A bulk donor with uniaxial chiral spin–orbit coupling, in a Zeeman field

In effective atomic units, H = ½p² + 0.2(σ_xp_x + σ_yp_y) + σ_zp_z − ½σ_z − 1/r, with Pauli matrices σ. Enclose E, the lowest level with J_z = L_z + σ_z/2 = 3/2, in the 3D continuum.

Bounds are rounded outwards (lower ones down, upper ones up). Gaps and percentages come from the printed numbers.

Without the attraction, H₀ has the lowest band ½p² − √((0.2p_x)² + (0.2p_y)² + (p_z − 0.5)²). At its minimum the spin lies along the field, and the energy is E₀ = −1²/2 − 0.5 = −1.

Absorbing the coupling into a matrix gauge field costs at most (0.04 + 0.04 + 1)/2, so the diamagnetic inequality gives E ≥ −0.5 − 0.54 − 0.5 = −1.54. Giving 0.165p² to the attraction puts its lowest level in this sector, n = 2, at −0.125/0.33. Then the band of H₀ − 0.165p² starts at −1²/1.34 − 0.5 = −167/134. Together, E ≥ −1.6251. From above, the trial function r e^(−λr) with nℓ, m, spin = 2p, 1, ↑ has ⟨H⟩ = 0.5λ² − 0.5λ − 0.5, and λ = 0.5 gives E ≤ −0.625.

To prove E ≥ ε, show that H − ε has no negative eigenvalue. For a share t of the kinetic energy, write H − ε = [t(p² + λ²)/2 − 1/r] + W. The bracket is diagonal in the Sturmians, which are Coulomb functions with the common exponent λ and ⟨1/r⟩ = 1, here times i^ℓ. Its entries are tλn − 1, with n = radial nodes + ℓ + 1, so only the first few are negative. If W ≥ 0, then W ≥ WP(PWP)⁻¹PW for any projector P (Aronszajn), and with P on a few Sturmians that leaves a finite matrix. For one function φ, with w = ⟨s, Wφ⟩ on each Sturmian s, the determinant changes sign, so that one negative eigenvalue is lifted, if ⟨φ, Wφ⟩ + Σw²/(tλn − 1) < 0. Sturmians left out of a table have w = 0.

Take t = 0.28, λ = 1.3 and ε = −1.44. Then the band of H₀ − 0.14p² starts at −1²/1.44 − 0.5 = −43/36. That is at least ε + tλ²/2 = −1.2034, so W ≥ 0. For the single Sturmian φ with nℓ, m, spin = 2p, 1, ↑,
  Wφ = [1.872/r + 0.595 + 0.2(σ_xp_x + σ_yp_y) + σ_zp_z − ½σ_z]φ.
The table has each operator's element between s and φ at λ = 1. By scaling, w is their sum with the weights 0.595/1.3 ≈ 0.45769, 0.2, 1 and −0.5/1.3 ≈ −0.38462, plus 1.872 for s = φ.
s (nℓ, m, spin) | overlap | σ_xp_x + σ_yp_y | σ_zp_z | σ_z | w | tλn − 1 | w²/(tλn − 1)
2p, 1, ↑ | 2 | 0 | 0 | 2 | 2.018 | −0.272 | −14.97
3p, 1, ↑ | −1 | 0 | 0 | −1 | −0.07307 | 0.092 | 0.05804
3d, 2, ↓ | 0 | −2 | 0 | 0 | −0.4000 | 0.092 | 1.739
3d, 1, ↑ | 0 | 0 | 1 | 0 | 1.000 | 0.092 | 10.87
The last column and ⟨φ, Wφ⟩ = 2.018 add up to −0.28 < 0. That lifts the bracket's only negative entry, so E ≥ −1.44.

Now P takes all Sturmians with n ≤ N. The upper bound is Rayleigh–Ritz's in the same shells, with its own λ, and both are checked in interval arithmetic.
N | functions | λ | t | lower | upper | gap/binding | seconds, given λ
2 | 1 | 1.4 | 0.26 | −1.44 | −0.62 | 6.4 | 0.009
3 | 4 | 1.3 | 0.22 | −1.33 | −0.85 | 3.8 | 0.01
4 | 9 | 1.3 | 0.18 | −1.27 | −0.98 | 2.3 | 0.01
6 | 25 | 1.3 | 0.14 | −1.200 | −1.082 | 0.92 | 0.01
8 | 49 | 1.3 | 0.11 | −1.160 | −1.113 | 0.37 | 0.01
11 | 100 | 1 | 0.124 | −1.1332 | −1.1252 | 0.063 | 0.03
15 | 196 | 1.2 | 0.1 | −1.12794 | −1.12750 | 0.0034 | 0.04
21 | 400 | 1.2 | 0.1 | −1.1276758 | −1.1276718 | 3.1e-5 | 0.2
26 | 625 | 1.2 | 0.1 | −1.127673700 | −1.127673634 | 5.2e-7 | 0.5
The binding energy obeys 0.127673634 ≤ E₀ − E ≤ 0.127673700, and relative gaps use its lower end. The earlier lower bounds fall short of the best upper one by 323% (diamagnetic inequality), 390% (shared kinetic energy) and 245% (one-function projection).

Perturbation theory from −1/8 adds −0.5 at first order, and −0.58 (ℓ = 2) at second order. Its total, −1.2050, is below the best lower bound by 61% of the binding energy.

Keeping only the lowest angular momenta, at N = 15 and the same λ, with t searched afresh:
max ℓ | its weight in ψ at N = 26 (uncertified) | lower | upper
1 | 0.0789 | −1.45 | −0.62
2 | 0.1753 | −1.34 | −0.86
3 | 0.2082 | −1.27 | −0.99
4 | 0.1845 | −1.225 | −1.054
5 | 0.1374 | −1.197 | −1.088

The best Ritz function's moments (uncertified), with the first trial's in brackets, are ⟨1/r⟩ ≈ 0.255 (0.250), ⟨r⟩ ≈ 4.90 (5.00), ⟨σ_xp_x + σ_yp_y⟩ ≈ −0.0273 (0), ⟨σ_zp_z⟩ ≈ −0.997 (0) and ⟨σ_z⟩ ≈ 0.998 (1.00).

Other levels, bounded the same way:
sector | level | lower | upper | level − E ≥ | ≤
J_z = 1/2 | 1 | −1.50756 | −1.50755 | −0.37989 | −0.37987
J_z = −1/2 | 1 | −1.12828 | −1.12826 | −0.00061 | −0.00058

The sector's lowest level of H + gσ_z is concave in g, and its slope is the mean ⟨σ_z⟩. So the chords between lower bounds at ±g and E ≤ −1.127673634 enclose that mean.
g | lower at g | lower at −g | mean ≥ | ≤
0.1 | −1.027872955 | −1.227501132 | 0.99800 | 0.99828
0.01 | −1.117692325 | −1.137655340 | 0.998130 | 0.998171
0.002 | −1.125677403 | −1.129670007 | 0.998115 | 0.998187